Two strictly correlated electrons in a nanocrystal of 11 cubes

In continuous space, the density ρ is constant on unit cubes, listed with their lowest corners: A (1,1,0) 0.2, B (2,1,0) 0.15, C (0,0,1) 0.05, D (1,0,1) 0.25, E (2,0,1) 0.15, F (0,1,1) 0.1, G (1,1,1) 0.4, H (2,1,1) 0.3, J (2,2,1) 0.1, K (1,1,2) 0.2, L (2,1,2) 0.1. Pairs at distance d repel with w = 1/d. V is the least mean repulsion of any plan, a joint distribution of the 2 positions with density ρ.

Bounds on V are rounded outwards (lower ones down, upper ones up). Gaps come from the printed numbers.

With ∫rρ = (3.65, 2.65, 2.95) and ∫r²ρ = 16.90, the mean d² of a pair is at most about 2(16.90 − 29.05/2) = 4.75, which would need a fixed centre of mass. As w is falling and convex in d², V ≥ 0.458.

A plan on cell centres becomes a continuous one, with the same distances, when all particles slide together across their cells. This one gives V ≤ 0.606:
probability | cells | d² | repulsion, rounded
0.2 | AK | 4 | 0.500
0.15 | BG | 2 | 0.707
0.05 | CH | 5 | 0.447
0.15 | DH | 2 | 0.707
0.1 | DJ | 5 | 0.447
0.15 | EG | 2 | 0.707
0.1 | FH | 4 | 0.500
0.1 | GL | 2 | 0.707

For a lower bound, take any plan and round each coordinate up or down at random, independently and without bias, to a mesh of spacing h. That adds a variance of h²/6 on average, so if w″ ≤ κ the repulsion rises by at most κh²/6 for each pair and axis, or κh²/2 in all. Lowering 1/d to (3c² − d²)/(2c³) for d < c makes κ = 2/c³. Whatever the plan, each cell's weight goes equally to its corners, giving node occupations m. So for any potential u on the nodes, the rounded plan costs at least the mesh bound, Σmu + min(repulsion − Σu), minimized over all their configurations. For h = 1 and c = 2.2, with an optimal u rounded:
y = 1, z = 0, x = 1, 2, 3: m = 0.025, 0.04375, 0.01875; u = 0.095, 0.134, 0.048
y = 2, z = 0, x = 1, 2, 3: m = 0.025, 0.04375, 0.01875; u = 0.056, 0.095, 0.028
y = 0, z = 1, x = 0, 1, 2, 3: m = 0.00625, 0.0375, 0.05, 0.01875; u = 0.02, 0.095, 0.134, 0.067
y = 1, z = 1, x = 0, 1, 2, 3: m = 0.01875, 0.125, 0.18125, 0.075; u = 0.094, 0.228, 0.275, 0.142
y = 2, z = 1, x = 0, 1, 2, 3: m = 0.0125, 0.0875, 0.14375, 0.06875; u = 0.056, 0.189, 0.236, 0.103
y = 3, z = 1, x = 2, 3: m = 0.0125, 0.0125; u = 0.095, 0.028
y = 0, z = 2, x = 0, 1, 2, 3: m = 0.00625, 0.0375, 0.05, 0.01875; u = 0, 0.075, 0.114, 0.047
y = 1, z = 2, x = 0, 1, 2, 3: m = 0.01875, 0.125, 0.175, 0.06875; u = 0.075, 0.208, 0.255, 0.122
y = 2, z = 2, x = 0, 1, 2, 3: m = 0.0125, 0.0875, 0.1375, 0.0625; u = 0.036, 0.169, 0.216, 0.083
y = 3, z = 2, x = 2, 3: m = 0.0125, 0.0125; u = 0.075, 0.008
y = 1, z = 3, x = 1, 2, 3: m = 0.025, 0.0375, 0.0125; u = 0.075, 0.102, 0.028
y = 2, z = 3, x = 1, 2, 3: m = 0.025, 0.0375, 0.0125; u = 0.036, 0.075, 0.008
Rounded down, Σmu is 0.3282 and the minimum is 0.0969, with particles at (2, 1, 1) and (2, 2, 2).

Finer meshes, with upper bounds from sliding plans across cells of side h (the best of which stands for V in gap/V), give
h | nodes | c | mesh bound | κh²/2, rounded up | V ≥ | V ≤ | gap/V | time
1 | 40 | 2.2 | 0.425 | 0.094 | 0.331 | 0.606 | 55% | 0.02 s
1/2 | 183 | 2 | 0.471 | 0.032 | 0.439 | 0.519 | 16% | 0.07 s
1/3 | 496 | 2 | 0.480 | 0.014 | 0.466 | 0.505 | 7.8% | 0.4 s
1/4 | 1045 | 2 | 0.4832 | 0.0079 | 0.4753 | 0.5003 | 5.0% | 2 s

Averages over the finest plan (uncertified):
one electron in | its partner's position | distance
A, around (1.5, 1.5, 0.5) | (2.0, 1.3, 2.2) | 2.0
B, around (2.5, 1.5, 0.5) | (1.4, 1.3, 2.0) | 2.0
C, around (0.5, 0.5, 1.5) | (2.2, 1.6, 1.5) | 2.1
D, around (1.5, 0.5, 1.5) | (2.2, 2.0, 1.5) | 2.0
E, around (2.5, 0.5, 1.5) | (1.3, 1.8, 1.5) | 2.0
F, around (0.5, 1.5, 1.5) | (2.5, 1.2, 1.5) | 2.1
G, around (1.5, 1.5, 1.5) | (2.3, 1.1, 1.4) | 1.9
H, around (2.5, 1.5, 1.5) | (0.9, 1.1, 1.5) | 2.0
J, around (2.5, 2.5, 1.5) | (1.6, 0.7, 1.5) | 2.1
K, around (1.5, 1.5, 2.5) | (2.0, 1.3, 0.7) | 2.0
L, around (2.5, 1.5, 2.5) | (1.4, 1.3, 0.9) | 2.0